Lowest level of a pentomino with attractive walls

· A · ·
B C D E

In the union of these 5 unit squares, a particle has the energy ∫|∇ψ|² + ∮αψ², so that ∂ψ/∂n + αψ = 0 on the boundary. Here α = −2 on every wall. Bound the lowest eigenvalue λ, in the continuum. Also bound s = ∫ψ² over the walls with α = −2, for the normalized ground state.

Bounds are rounded outwards (lower ones down, upper ones up). Gaps and the bounds on s come from the printed numbers.

A constant ψ gives λ ≤ (−2×12)/5 = −24/5. Along a straight run of squares, the energy per unit probability is at least the lowest level of an interval with the same length and end coefficients.

direction | runs | length | α at the ends | level ≥
along x | A | 1 | −2, −2 | −5.7570
along x | BCDE | 4 | −2, −2 | −4.0054
along y | AC | 2 | −2, −2 | −4.2657
along y | B, D, E | 1 | −2, −2 | −5.7570

No square's two runs are cheaper than A's, so slicing gives λ ≥ −10.0227.

From above, try a piecewise bilinear ψ with these corner values:

 ·  4  4  ·  ·
 6  1  0  2 18
 6  1  0  2 18

Summed over A to E, ∫|∇ψ|² = (76 + 150 + 6 + 24 + 1536)/6 = 896/3 and ∫ψ² = (220 + 516 + 12 + 48 + 4368)/36 = 1291/9. The integral of ψ² is 1988/3 where α = −2. So λ ≤ −9240/1291 ≤ −7.157.

Hersch's method gives each shared edge its own number p, and adds p∫ψ² over that edge to the energy on one side and −p∫ψ² on the other, which changes nothing in total. Each square then separates into intervals with these Robin coefficients at their ends (α at walls), and λ is at least the lowest square's level. The table gives each interval's two coefficients and its ground state, with rounded constants and coordinates measured within the square, and adds up the exact levels, each rounded down.

square | x ends: ground state | y ends: ground state | level ≥
A | (−2, −2): cosh(2.40x − 1.2) | (1.94, −2): cosh(2.00y + 2.1) | −5.7570 − 4.0046 = −9.7616
B | (−2, 1.94): cosh(2.00(1−x) + 2.1) | (−2, −2): cosh(2.40y − 1.2) | −4.0046 − 5.7570 = −9.7616
C | (−1.94, −0.22): cosh(2.03(1−x) − 0.11) | (−2, −1.94): cosh(2.38(1−y) − 1.1) | −4.1039 − 5.6416 = −9.7455
D | (0.22, −1.94): cosh(2.00x + 0.11) | (−2, −2): cosh(2.40y − 1.2) | −3.9922 − 5.7570 = −9.7492
E | (1.94, −2): cosh(2.00x + 2.1) | (−2, −2): cosh(2.40y − 1.2) | −4.0046 − 5.7570 = −9.7616

Hence λ ≥ −9.7616, set by A, B and E. Subdividing tightens this. Each row below uses the optimal p on its grid for the lower bound, and Rayleigh–Ritz with piecewise biquadratic functions for the upper one. Graded parts grow as 1:3:5:… from both ends.

parts per side | numbers p | functions | lower | upper | gap/(−upper) | time
1 | 4 | 33 | −9.7613 | −9.6903 | 0.73% | 7 ms
2 equal | 28 | 105 | −9.7597 | −9.7496 | 0.10% | 10 ms
4 graded | 136 | 369 | −9.7594 | −9.7577 | 0.017% | 20 ms
8 graded | 592 | 1377 | −9.75932 | −9.75918 | 0.0014% | 70 ms
16 graded | 2464 | 5313 | −9.759302 | −9.759288 | 0.00014% | 0.3 s

If α = −2 is changed to β, the old ground state shows that the new level is at most −9.759288 + (β + 2)s.

β | lower | upper | hence
−3 | −19.522 | −19.521 | s ≤ 9.77
−2.2 | −11.427 | −11.426 | s ≤ 8.34
−1.8 | −8.2293 | −8.2292 | s ≥ 7.64
−1 | −3.4302 | −3.4301 | s ≥ 6.32

The best biquadratic trial state has s = 7.99, with 41.3% along the right of E, 23.3% along the bottom of BCDE, 20.7% along the top of DE, 5.3% along the left of B and 9.4% along the other four.